How low can the lattice energy of rigid-ion Na₂WO₄ be, over all crystal structures?

Ions are modelled as classical hard spheres with central point charges: Na⁺ of radius 1 Å, W⁶⁺ of radius 0.6 Å and O²⁻ of radius 1.4 Å. Two ions that don't overlap have the energy Z_i Z_j/r, with r in Å, so the unit is e²/(4πε₀ Å), about 14.4 eV. The radii only define a model, which needn't reproduce a real compound. Bound E₀, the infimum of the Ewald energy per formula unit over all periodic arrangements with the composition Na₂WO₄, at any density and with any cell.

Bounds are rounded outwards (lower ones down, upper ones up), and the separate crystals' energies up. Gaps come from the printed bounds, as does the final percentage saved, which is rounded up.

Onsager spreads each charge over its ion's surface. By Newton's theorem no pair energy changes, and the total with the self-energies Z²/(2R) is a nonnegative field energy. So E₀ ≥ −(2/1 + 36/0.6 + 16/1.4)/2 ≈ −(2 + 60 + 11.4286)/2 ≥ −36.8. Shells of like sign may overlap, since that only lowers their repulsion. So the cations' shells can grow by δ if the anions' shrink by δ. The best δ solves 2/(1 + δ)² + 36/(0.6 + δ)² = 16/(1.4 − δ)², and δ = 0.61 gives E₀ ≥ −(2/1.61 + 36/1.21 + 16/0.79)/2 ≈ −(1.2422 + 29.7521 + 20.2532)/2 ≥ −25.63.

The contact distances are Na–Na 2, Na–W 1.6, Na–O 2.4, W–W 1.2, W–O 2, O–O 2.8, and the radius ratios are 0.71 and 0.43. Each structure type (or its antitype) below has its free parameters tuned within a range and is shrunk until ions touch. Only the nearest shells are listed.
type | O around Na | O around W | touching, to 0.5% | volume (Å³) | E, at most
K₂NiF₄ (c/a = 3.33) | 1 at 2.40, 4 at 2.84 | 6 at 2.00, 16 at 4.47 | Na–O, W–O | 107 | −19.87
spinel | 6 at 2.42, 6 at 4.11 | 4 at 2.00, 12 at 3.95 | W–O | 109 | −18.22
The first is I4/mmm with a = 4.000 and c/a = 3.333, Na at (0, 0, 0.33), W at (0, 0, 0), O at (0, 1/2, 0) and (0, 0, 0.15). Separate crystals, Na₂O (fluorite type, −2.099) + WO₃ (ReO₃ type, −17.907), give −20.00, which is lower.
The K₂NiF₄ type lies 5.76 above the better smearing bound. No shells overlap in it, so all of that is field energy.

More generally, replace each pair energy by a smooth h_ij(r) that is no larger beyond contact. If the matrix of Fourier transforms ĥ_ij(k) is positive semidefinite, the sum of h over all pairs and self-pairs is a sum of squares over k, so E₀ ≥ −[2h_NaNa(0) + h_WW(0) + 4h_OO(0)]/2. A semidefinite program takes h_ij as a Gaussian-smoothed pair energy plus a polynomial in r² times a Gaussian, and interval arithmetic verifies it. Its dual is the relaxed optimum, a set of neighbour shells (uncertified, and counted only above 0.02 neighbours) that no crystal need have. Gaps are relative to the best lattice energy found.
method | O touching Na | O touching W | h_NaNa(0), h_WW(0), h_OO(0) | lower bound | gap | seconds (per Gaussian width)
ionic radii | – | – | 1.000, 60.000, 2.857 | −36.8 | 84% | –
shifted radii | – | – | 0.621, 29.752, 5.063 | −25.63 | 28% | –
degree 3 | 0 | 10.4 | 0.533, 22.297, 5.155 | −22.00 | 10% | 0.3
degree 7 | 1.27 | 8.37 | 0.490, 21.924, 4.933 | −21.32 | 6.6% | 2.2
degree 15 | 1.32 | 8.26 | 0.489, 21.912, 4.915 | −21.28 | 6.4% | 4.4
degree 23 | 1.32 | 8.26 | 0.489, 21.914, 4.914 | −21.28 | 6.4% | 6.6
So −21.28 ≤ E₀ ≤ −20.00.

nearest shells | relaxed optimum | K₂NiF₄ type
Na around Na | 0.12 at 4.45, 2.08 at 5.37 | 4 at 3.54, 4 at 4.00
W around Na | 1.57 at 4.06, 1.52 at 6.29 | 4 at 3.62, 1 at 4.40
O around Na | 1.32 at 2.40, 3.55 at 4.27 | 1 at 2.40, 4 at 2.84
W around W | 10.5 at 3.67, 3.27 at 4.48 | 4 at 4.00, 4 at 5.66
O around W | 8.26 at 2.00, 26.4 at 3.86 | 6 at 2.00, 16 at 4.47
O around O | 12.2 at 2.80, 11.9 at 4.20 | 6 at 2.83, 2 at 3.89
Without the hard cores between like charges, the bound falls to −22.98, and the optimum has O–O pairs at 2.12.

So forming Na₂WO₄ from the separate crystals above can save at most 6.4% of their lattice energy.